Cutting tetravinylethylene into fragments: lower bounds in the Hubbard model

The molecule is C₁₀H₁₂, with the SMILES C=CC(C=C)=C(C=C)C=C. Its 10 carbons, numbered in that order, have one π orbital each, and the nine bonds are 1–2–3–4–5, 6–7–8, 9–10, 3–6 and 6–9. The Hamiltonian is H = −t Σ hᵢⱼ + U Σ nᵢ↑nᵢ↓, where hᵢⱼ = Σσ (c†ᵢσ cⱼσ + h.c.) hops along a bond. Here t = 1 and U = 6, so energies are in units of t.

We bound E₀, the lowest energy of this finite lattice model with 10 π electrons, using interacting pieces of at most six atoms.

Bounds are rounded outwards (lower ones down, upper ones up). Gaps and percentages come from the printed numbers.

From above, the best determinant found, which breaks spin symmetry with |n↑ − n↓| up to 0.94, gives −2.908 and a Lanczos vector of spin 0 over 63,504 determinants gives E₀ ≤ −3.928, with a hopping energy of −7.18. For a lower bound, put xᵢ = nᵢ − 1 and qᵢ = xᵢ²/2. Since Σxᵢ = 0, the on-site terms equal 6Σqᵢ. If H is cut into pieces, E₀ is at least the sum of their lowest eigenvalues, each taken over all electron numbers N and spins S (Anderson's bound).

Start with the stars (an atom and its neighbours). A piece that lies inside a larger one is dropped. Each term is shared equally among those of the six pieces that contain it. Like pieces share a row.

piece | how many | N, S | energy ≥
−h₁₂ − (1/2)h₂₃ + 6q₁ + 3q₂ + (3/2)q₃ | 4 | 3, 1/2 | −0.89003
−(1/2)(h₂₃ + h₃₄ + h₃₆) + 3(q₂ + q₄) + (3/2)(q₃ + q₆) | 2 | 4, 1 | −0.81888

So E₀ ≥ −4×0.89003 − 2×0.81888 = −5.19788. The pieces' ground states disagree: ⟨h₂₃⟩ is 0.64 in {1, 2, 3} but 0.76 in {2, 3, 4, 6} (the symmetry-averaged trial state has 0.57), and ⟨q₃⟩ is 0.030 in {1, 2, 3} but 0.125 in {2, 3, 4, 6} (the trial state has 0.072). Moving a little of a term to the piece where it contributes the higher energy raises the sum.

The next table tunes the shares, then adds a free-electron piece that spans the whole graph (its minimum is −Σ|one-electron levels|), and then lets overlapping pieces trade terms Sᵢ·Sⱼ, xᵢxⱼ and longer hops that cancel in the sum.

pieces | how many | atoms in each | equal | tuned | free piece | trades | gap/hopping energy | seconds
bonds | 9 | 2 | −8.712 | −8.431 | −7.636 | −7.636 | 52% | 0.4
stars | 6 | 3–4 | −5.198 | −4.356 | −4.356 | −4.291 | 5.1% | 0.9
connected triples | 10 | 3 | −5.824 | −4.780 | −4.780 | −4.715 | 11% | 0.9
connected sets of four | 14 | 4 | −5.866 | −4.356 | −4.356 | −4.245 | 4.4% | 2.5
bonds with all their neighbours | 5 | 5–6 | −5.433 | −4.175 | −4.175 | −4.109 | 2.5% | 11

For the bonds with all their neighbours, the three steps remove 84%, 0% and 4% of the equal shares' gap.

Here is a whole certificate on the bonds with all their neighbours, with the shares from the column “trades” rounded. One piece is left with no terms. Copies are images under the symmetries of H. A piece's slack is its mean in the symmetry-averaged trial state less its bound.

piece | copies | N, S | energy ≥ | slack
−h₁₂ − 0.77h₂₃ − 0.19h₃₄ − 0.24h₃₆ + 6q₁ + 5.82q₂ + 2.59q₃ + 0.16(q₄ + q₆) − 0.15x₂x₃ + 0.19x₂x₆ + 0.11x₃x₄ − 0.07x₃x₆ − 0.27x₄x₆ − 0.03S₂·S₃ − 0.01(S₂·S₄ + S₃·S₆) − 0.08S₂·S₆ + 0.06S₃·S₄ + 0.15S₄·S₆ | 4 | 5, 1/2 | −1.002 | 0.042
−0.04(h₂₃ + h₃₄ + h₃₆ + h₆₇ + h₆₉) + 0.02(q₂ + q₄ + q₇ + q₉) + 0.5(q₃ + q₆) + 0.04(x₂x₃ + x₃x₄ + x₆x₇ + x₆x₉) + 0.08(x₂x₆ + x₃x₇ + x₃x₉ + x₄x₆) + 0.28x₃x₆ − 0.03(S₂·S₃ + S₃·S₄ + S₆·S₇ + S₆·S₉) + 0.02(S₂·S₄ + S₇·S₉) − 0.07(S₂·S₆ + S₃·S₇ + S₃·S₉ + S₄·S₆) + 0.04S₃·S₆ | 1 | 6, 1 | −0.111 | 0.022

So E₀ ≥ −4×1.002 − 0.111 = −4.119. The slacks of all copies add up to 0.190, which is this certificate's gap up to rounding, and 88% of that lies in the piece on {1, 2, 3, 4, 6} and its images. The best entry in the table of all the cuts gives −4.109 ≤ E₀ ≤ −3.928.